A particle in a floor plan of 13 rectangles

· · A B · ·
· C D E F G
· · H · · ·
I J K · · ·
· L M · · ·

The columns are 2, 1, 4, 2, 1 and 1 wide, and the rows, from the top, 3, 4, 1, 2 and 2 high. Bound the lowest eigenvalue λ of the continuum −∇² in the lettered region, with ψ = 0 on its walls. How much does λ rise when one rectangle is removed?

Bounds, including those on each rise, are rounded outwards (lower ones down, upper ones up). Gaps and rises come from the printed bounds.

Enlarging the region lowers λ, so the enclosing 11×12 box gives λ ≥ π²(1/121 + 1/144) ≥ 0.1501. Rounding it into a disc of the same area 82 also lowers it (Faber–Krahn), so λ ≥ 2.4048²π/82 ≥ 0.2215. Along a wall-to-wall chord of length ℓ, the kinetic energy is at least π²/ℓ² per unit probability. Summed over the axis-parallel chords through a point, 1/ℓ² is 1/144 + 1/81 = 25/1296 in D; 1/144 + 1/49 = 193/7056 in K; 1/81 + 1/49 = 130/3969 in E; 1/144 + 1/36 = 5/144 in A; 1/144 + 1/25 = 169/3600 in M; 1/49 + 1/36 = 85/1764 in B; and no less in C, F, G, H, I, J and L. So λ ≥ 25π²/1296 ≥ 0.1903.

The inscribed 6×7 rectangle ABDE gives λ ≤ 85π²/1764 ≤ 0.4756. A better trial state mixes the normalized ground states of three rectangles, each extended by zero: u₁ on ABDE (6×7, level 0.4756), u₂ on ADHKM (4×12, level 0.6854) and u₃ on CDEFG (9×4, level 0.7387). Where they overlap, (∫uᵢuⱼ, ∫∇uᵢ·∇uⱼ) is (0.576, 0.198) for u₁u₂; (0.641, 0.208) for u₁u₃; (0.485, 0.0925) for u₂u₃. These are rounded to the safe side, and ψ = 5u₁ + 2u₂ + 2u₃ has ∫ψ² ≥ 61.22 and ∫|∇ψ|² ≤ 26.4464, so λ ≤ 0.4320.

Hersch's method gives each shared edge its own number p, and adds p∫ψ² over that edge to the energy on one side and −p∫ψ² on the other, which changes nothing in total. Each rectangle then separates into intervals with these Robin coefficients at their ends (∞ at walls), and λ is at least the lowest rectangle's level. The table gives each interval's two coefficients and its ground state, with rounded constants and coordinates measured within the rectangle, and adds up the exact levels, each rounded down.

rectangle | x ends: ground state | y ends: ground state | level ≥
A | (∞, 0.21): sin(0.493x) | (−0.24, ∞): sin(0.297(3−y)) | 0.243 + 0.088 = 0.331
B | (−0.21, ∞): sin(0.623(2−x)) | (−0.39, ∞): sinh(0.242(3−y)) | 0.387 − 0.059 = 0.328
C | (∞, −1.09): sinh(0.524x) | (∞, ∞): sin(πy/4) | −0.275 + 0.616 = 0.341
D | (1.09, 0.26): sin(0.433x + 0.38) | (0.46, 0.24): cos(0.368y − 0.90) | 0.187 + 0.135 = 0.322
E | (−0.26, 0.68): sin(0.161(2−x) + 0.23) | (∞, 0.39): sin(0.547y) | 0.025 + 0.299 = 0.324
F | (−0.68, 1.09): sinh(0.540(1−x) + 0.54) | (∞, ∞): sin(πy/4) | −0.293 + 0.616 = 0.323
G | (−1.09, ∞): sinh(0.524(1−x)) | (∞, ∞): sin(πy/4) | −0.275 + 0.616 = 0.341
H | (∞, ∞): sin(πx/4) | (0.35, −0.46): cosh(0.530y + 0.79) | 0.616 − 0.282 = 0.334
I | (∞, −1.47): sinh(1.46x) | (∞, ∞): sin(πy/2) | −2.137 + 2.467 = 0.330
J | (1.47, −1.04): sinh(0.984x + 0.81) | (0.98, ∞): sin(1.14(2−y)) | −0.969 + 1.300 = 0.331
K | (1.04, ∞): sin(0.646(4−x)) | (0.51, −0.35): sinh(0.299y + 0.67) | 0.417 − 0.090 = 0.327
L | (∞, −0.56): sin(1.10x) | (∞, −0.98): sinh(0.934y) | 1.209 − 0.874 = 0.335
M | (0.56, ∞): sin(0.584(4−x)) | (∞, −0.51): sinh(0.123y) | 0.340 − 0.016 = 0.324

Hence λ ≥ 0.322, set by D. Subdividing tightens this. Each row below uses the optimal p on its grid for the lower bound, and Rayleigh–Ritz with piecewise biquadratic functions for the upper one. Graded parts grow as 1:3:5:… from both ends.

parts per side | numbers p | functions | lower | upper | gap/upper | time
1 | 14 | 29 | 0.325 | 0.365 | 11% | 7 ms
2 equal | 80 | 161 | 0.333 | 0.360 | 7.5% | 20 ms
4 equal | 368 | 737 | 0.343 | 0.357 | 3.9% | 50 ms
8 equal | 1568 | 3137 | 0.3496 | 0.3556 | 1.7% | 0.1 s
8 graded | 1568 | 3137 | 0.3523 | 0.3551 | 0.79% | 0.1 s
16 graded | 6464 | 12929 | 0.35411 | 0.35491 | 0.23% | 0.6 s

The certificate's 0.322 closes 75% of the gap between Faber–Krahn's 0.2215 and the upper bound 0.35491.

Removing a rectangle can only raise λ. The same method encloses the new level, here for seven of the rectangles, favouring the well-occupied ones, beside the (uncertified) probability that each held before. Rises are measured from [0.35411, 0.35491].

removed | probability | lower | upper | rise
A | 15% | 0.5118 | 0.5143 | 44% to 46%
B | 3.9% | 0.4402 | 0.4426 | 24% to 25%
C | 0.7% | 0.3891 | 0.3902 | 9.6% to 11%
D, which cuts off C and ABEFG | 58% | 0.7997 | 0.8010 | 125% to 127%
E, which cuts off FG | 15% | 0.5450 | 0.5469 | 53% to 55%
G | 0.1% | 0.3606 | 0.3619 | 1.6% to 2.2%
K, which cuts off IJLM | 2.0% | 0.3728 | 0.3739 | 5.0% to 5.6%